Ground-state phase diagram of the hard-core lattice gas on the rhombohedral lattice of chains

The infinite rhombohedral lattice of chains consists of the integer points (x, y, z) with x − y ≡ z mod 3, with metric R² = 10x² + 10xy + 10y² + z². Each site has an occupation n = 0 or 1, and H = Σ V nᵢnⱼ − Σ μ nᵢ, counting each pair once, with couplings labelled by symmetry class. No two particles may form a pair of class 1.

class | R² | example | pairs per site
1 | 9 | (0,0,0) to (0,0,3) | 1
2 | 11 | (0,0,0) to (1,0,1) | 3
3 | 14 | (0,0,0) to (0,1,2) | 3
4 | 26 | (0,0,0) to (1,0,4) | 3

Bound the ground-state energy per site, E₀, for all real V₂, V₃, V₄ and μ.

With spatial averages θ = ⟨n⟩ and P = ⟨nᵢnⱼ⟩, the energy per site is E = −μθ + 3V₂P₂ + 3V₃P₃ + 3V₄P₄. An inequality that holds in every state of a small cluster can be averaged over all the cluster's symmetry images. That makes it a linear constraint on these moments in any configuration, periodic or not. Below, a, b, c, … are the values on a cluster's sites, in order, and brackets give the classes of their pairs.

On the triangle a (0,0,0), b (1,0,1), c (0,0,3) [ac excluded; ab in class 2; bc in 3], the integer N = a−b+c has ⟨N⟩ = θ and ⟨N²⟩ = 3θ − 2P₂ − 2P₃, so N(N−1) ≥ 0 gives L₁ = θ − P₂ − P₃ ≥ 0.
On the triangle a (0,0,−3), b (0,0,0), c (1,0,1) [ab excluded; bc in 2; ac in 4], (a+b−c)(a+b−c−1) ≥ 0 gives L₂ = θ − P₂ − P₄ ≥ 0.
On (0,0,0), (1,0,1), (0,1,2) [ab, bc in 2; ac in 3], (a−b+c)(a−b+c−1) ≥ 0 gives L₃ = θ − 2P₂ + P₃ ≥ 0.
On the parallelogram a (0,1,−1), b (0,0,0), c (0,1,2), d (0,0,3) [ac, bd excluded; ab, cd in 2; bc in 3; ad in 4], N = a+b+c+d has ⟨N⟩ = 4θ and ⟨N²⟩ = 4θ + 4P₂ + 2P₃ + 2P₄, so (N−1)(N−2) ≥ 0 gives L₄ = 1 − 4θ + 2P₂ + P₃ + P₄ ≥ 0.
On the tetrahedron a (0,0,0), b (1,0,1), c (0,1,2), d (0,0,3) [ad excluded; ab, bc, cd in 2; ac, bd in 3], N = a+b+c+d has ⟨N⟩ = 4θ and ⟨N²⟩ = 4θ + 6P₂ + 4P₃, so (N−1)(N−2) ≥ 0 gives L₅ = 1 − 4θ + 3P₂ + 2P₃ ≥ 0.
On a (0,1,−1), b (0,0,0), c (1,0,1), d (0,1,2), e (0,0,3) [ad, be excluded; ab, bc, cd, de in 2; ac, bd, ce in 3; ae in 4], N = a+b+c+d+e has ⟨N⟩ = 5θ and ⟨N²⟩ = 5θ + 8P₂ + 6P₃ + 2P₄, so (N−1)(N−2) ≥ 0 gives L₆ = 1 − 5θ + 4P₂ + 3P₃ + P₄ ≥ 0.
On a (1,0,−2), b (0,1,−1), c (0,0,0), d (1,0,1), e (0,1,2), f (0,0,3), add these lines, whose means follow the arrows:
  c + d → 2θ
  −cd → −P₂
  −(ac + bd + ce + df) → −4P₃
  ae + bf → 2P₄
Over 27 allowed states the least sum is 0, so L₇ = 2θ − P₂ − 4P₃ + 2P₄ ≥ 0.

These, with the obvious P₂ ≥ 0, P₃ ≥ 0 and P₄ ≥ 0, enclose a polytope with 10 vertices. As E is linear, its least value at a vertex bounds E₀ from below.

vertex | k with Lₖ = 0 | θ | P₂ | P₃ | P₄ | E
I | 1, 2, 3, 7 | 0 | 0 | 0 | 0 | 0
II | 1, 2, 3, 4 | 1/2 | 1/3 | 1/6 | 1/6 | (2V₂ + V₃ + V₄ − μ)/2
III | 1, 2, 4, 5, 7 | 1/2 | 0 | 1/2 | 1/2 | (3V₃ + 3V₄ − μ)/2
IV | 2, 5, 6 | 1/4 | 0 | 0 | 1/4 | (3V₄ − μ)/4
V | 2, 3, 4, 5, 6 | 2/5 | 1/5 | 0 | 1/5 | (3V₂ + 3V₄ − 2μ)/5
VI | 6 | 1/5 | 0 | 0 | 0 | −μ/5
VII | 3, 4, 6 | 1/3 | 1/6 | 0 | 0 | (3V₂ − 2μ)/6
VIII | 4, 5, 6 | 1/3 | 0 | 1/6 | 1/6 | (3V₃ + 3V₄ − 2μ)/6
IX | 1, 3, 4, 7 | 3/7 | 2/7 | 1/7 | 0 | (6V₂ + 3V₃ − 3μ)/7
X | 4, 6, 7 | 2/7 | 0 | 1/7 | 0 | (3V₃ − 2μ)/7

Periodic structures realize these:
I: the empty lattice.
II: particles only where x + z ≡ 0 mod 2 (2-site cell, space group C2/m).
III: particles only where z ≡ 0 mod 2 (2-site cell, space group R-3m).
IV: particles only where z ≡ 0 mod 4 (4-site cell, space group R-3m).
V: particles only where z ≡ 0, 1 mod 5 (5-site cell, space group R-3m).
VI: particles only where z ≡ 0 mod 5 (5-site cell, space group R-3m).
VII: particles only where z ≡ 0, 1 mod 6 (6-site cell, space group P-3m1).
VIII: particles only where z ≡ 0, 2 mod 6 (6-site cell, space group P-3m1).
IX: particles only where z ≡ 0, 1, 2 mod 7 (7-site cell, space group R-3m).
X: particles only where z ≡ 0, 2 mod 7 (7-site cell, space group R-3m).

As all 10 are realized, the bound is always exact. A realized vertex is a ground state wherever no adjacent vertex (in brackets) is lower, for example:
VIII: 6V₃ + 6V₄ ≥ μ (III), 3V₄ + μ ≥ 6V₃ (IV), 18V₂ + 3V₄ ≥ 15V₃ + 2μ (V), 2μ ≥ 3V₃ + 21V₄ (X).
IX: μ ≥ 2V₂ + V₃ (I), 2V₂ + V₃ + 7V₄ ≥ μ (II), 15V₃ + 21V₄ ≥ 12V₂ + μ (III), 4μ ≥ 15V₂ + 18V₃ (VII), μ ≥ 6V₂ (X).
X: 2μ ≥ 3V₃ (I), 5V₃ + 7V₄ ≥ μ (III), μ ≥ 5V₃ (VI), 21V₂ ≥ 18V₃ + 2μ (VII), 3V₃ + 21V₄ ≥ 2μ (VIII), 6V₂ ≥ μ (IX).

The last table starts from the box in which each moment has its own range, and admits the Lₖ by cluster size. It counts the region's vertices and those that a structure realizes. The searches whose results were kept took 0.1 s, with candidate clusters and inequalities already listed.

inequalities | vertices | realized | relative volume
none | 16 | 1 | 885
up to 3 sites | 9 | 1 | 68.6
up to 4 sites | 9 | 7 | 1.28
up to 5 sites | 11 | 10 | 1.25
up to 6 sites | 10 | 10 | 1.00